Order of two Bloch levels at k = (1, 0, 0) in a body-centred orthorhombic lattice with space group Imma

A particle in the infinite continuum has H = −∇² + V, with

V = 0.3 C₁ − 0.4 C₂ + 0.2 C₃
C₁ = cos x cos z
C₂ = sin y sin z
C₃ = cos 2x

The coordinates are the phases bᵢ·r of the conventional cell's reciprocal basis, so ∇² = ∂x² + 1.5∂y² + 2∂z², with energies in units of ħ²b₁²/2m. Reciprocal vectors G = (h, j, l) have integer entries with h + j + l even, and |G|² = h² + 1.5j² + 2l².

At Bloch vector k = (1, 0, 0), sector A is even under (x, y, z) → (x, −y + π, z) and (x, y + π, −z), and odd under (−x, y, z). Sector B is even under (−x, y, z), (x, y + π, −z) and (−x, −y, −z). Bound their lowest levels, E_A and E_B, and Δ = E_B − E_A.

Bounds are rounded outwards (lower ones down, upper ones up). Percentages and bounds on Δ come from the printed numbers.

Term by term V ≥ −(0.3×1 + 0.4×1 + 0.2×1) = −0.9, and subdividing the cell proves V ≥ v = −0.601.

Sector A has symmetrized waves of kinetic energy 1, 4.5, 6, …, of which nine are needed.

function | kinetic energy t | mean square
f₁ = sin x | 1 | 1/2
f₂ = sin x sin y sin z | 4.5 | 1/8
f₃ = sin 2x cos z | 6 | 1/4
f₄ = sin x cos 2y | 7 | 1/4
f₅ = sin 3x | 9 | 1/2
f₆ = sin x cos 2z | 9 | 1/4
f₇ = sin 3x sin y sin z | 12.5 | 1/8
f₈ = sin 2x sin y sin 2z | 13.5 | 1/8
f₉ = sin x cos 2y cos 2z | 15 | 1/8

C₁f₁ = (1/2) f₃
C₂f₁ = f₂
C₃f₁ = −(1/2) f₁ + (1/2) f₅
Vf₁ = −0.1 f₁ − 0.4 f₂ + 0.15 f₃ + 0.1 f₅
C₁f₂ = (1/4) f₈
C₂f₂ = (1/4) f₁ − (1/4) f₄ − (1/4) f₆ + (1/4) f₉
C₃f₂ = −(1/2) f₂ + (1/2) f₇
Vf₂ = −0.1 f₁ − 0.1 f₂ + 0.1 f₄ + 0.1 f₆ + 0.1 f₇ + 0.075 f₈ − 0.1 f₉

So f₁ has energy θ = 1 − 0.1 = 0.9, and squared couplings (after normalization) w₂ = 0.4²/4 = 0.04, w₃ = 0.15²/2 = 0.01125 and w₅ = 0.1² = 0.01. Orthogonal to f₁ and f₂, H ≥ t + v ≥ 6 − 0.601 = 5.399. So E = 0.8847 is a lower bound if the Schur complement of H − E on f₁ and f₂ is nonnegative. Each other function lowers that by at most the product of its couplings over t + v − E, which leaves 1/2 × [[a, b], [b, c]], with
a = 0.0153 − 0.01125/4.5143 − 0.01/7.5143 ≥ 0.01147
c = 0.878825 − 0.005/5.5143 − 0.005/7.5143 − 0.0025/11.0143 − (9/6400)/12.0143 − 0.0025/13.5143 ≥ 0.87672
b = −0.1
As a > 0 and ac ≥ b², E_A ≥ 0.8847. From above, f₁ + u f₂ has energy (0.9 − 0.2 u + 1.1 u²)/(1 + 0.25 u²), and u = 0.11 gives E_A ≤ 0.8887.

Sector B starts at t = 1, 2, 4.5, …, of which seven are needed.

function | t | mean square
g₁ = cos x | 1 | 1/2
g₂ = cos z | 2 | 1/2
g₃ = cos x sin y sin z | 4.5 | 1/8
g₄ = cos 2x cos z | 6 | 1/4
g₅ = cos 3x | 9 | 1/2
g₆ = cos x cos 2z | 9 | 1/4
g₇ = sin y sin 2z | 9.5 | 1/4

C₁g₁ = (1/2) g₂ + (1/2) g₄
C₂g₁ = g₃
C₃g₁ = (1/2) g₁ + (1/2) g₅
Vg₁ = 0.1 g₁ + 0.15 g₂ − 0.4 g₃ + 0.15 g₄ + 0.1 g₅
C₁g₂ = (1/2) g₁ + (1/2) g₆
C₂g₂ = (1/2) g₇
C₃g₂ = g₄
Vg₂ = 0.15 g₁ + 0.2 g₄ + 0.15 g₆ − 0.2 g₇

Here θ = 1 + 0.1 = 1.1, and w₂ = 0.15² = 0.0225, w₃ = 0.4²/4 = 0.04, w₄ = 0.15²/2 = 0.01125 and w₅ = 0.1² = 0.01. Keeping g₁ and g₂, with E = 1.0589 below 4.5 − 0.601:
a = 0.0411 − 0.04/2.8401 − 0.01125/4.3401 − 0.01/7.3401 ≥ 0.02306
c = 0.9411 − 0.02/4.3401 − 0.01125/7.3401 − 0.02/7.8401 ≥ 0.9324
|b| = |0.15 − 0.015/4.3401| ≤ 0.14655
As a > 0 and ac ≥ b², E_B ≥ 1.0589. From above, g₁ + u g₂ has energy (1.1 + 0.3 u + 2 u²)/(1 + u²), and u = −0.16 gives E_B ≤ 1.0757.

So far 0.1702 ≤ Δ ≤ 0.191, which already puts A lower. Now let P project on a sector's n functions of least kinetic energy, listed above or not. Ritz's upper bound ignores the rest. Schur's lower bound keeps the couplings to them, but lowers V to −0.601 among them. Aronszajn's lowers W = V + 0.601 ≥ 0 to WP(PWP)⁻¹PW, and also bounds the second level, which Temple's inequality needs.

sector | n | Ritz (upper) | Schur | Aronszajn | Temple | (upper − best lower)/splitting | time
A | 1 | 0.900 | 0.882 | 0.883 | 0.880 | 9.6% | 7 ms
A | 3 | 0.8865 | 0.8851 | 0.8851 | 0.8836 | 0.79% | 4 ms
A | 7 | 0.885225 | 0.885211 | 0.885211 | 0.885178 | 0.0079% | 4 ms
A | 16 | 0.88521206 | 0.88521199 | 0.88521199 | 0.88521164 | 4.0×10⁻⁵% | 5 ms
B | 1 | 1.100 | 1.022 | 1.029 | 0.881 | 40% | 5 ms
B | 3 | 1.0647 | 1.0616 | 1.0616 | 1.0461 | 1.8% | 4 ms
B | 8 | 1.06206 | 1.06193 | 1.06194 | 1.06107 | 0.068% | 4 ms
B | 18 | 1.06194724 | 1.06194714 | 1.06194714 | 1.06194523 | 5.7×10⁻⁵% | 5 ms

Hence 0.17673508 ≤ Δ ≤ 0.17673525, and A is lower. Among all the levels at this k (uncertified), E_A is band 1 and E_B is band 2.

First-order perturbation theory gives Δ = 0.2. Second order gives 0.9 − 0.04/3.5 − 0.01125/5 − 0.01/8 ≈ 0.88507 for A, which is provably too low, by about 0.080% of |Δ|. For B it gives 1.1 − 0.0225/1 − 0.04/3.5 − 0.01125/5 − 0.01/8 ≈ 1.06257, which is provably too high, by about 0.35% of |Δ|.

Against E_A ≈ 0.885211996 (from a more precise calculation), at n = 7 the Ritz value, 0.885224851, is 0.000012855 too high and the Schur bound, 0.885211329, is 0.000000667 too low. The omitted part of the state has mean kinetic energy 14 and mean potential 0.02 (uncertified), where the bound assumes −0.601. Giving every omitted function the least of their kinetic energies, 12.5, makes the Schur bound 0.885209922, which multiplies its error by 3.1. Using the floor −0.9 instead makes the Schur bound 0.885210983, which multiplies its error by 1.5.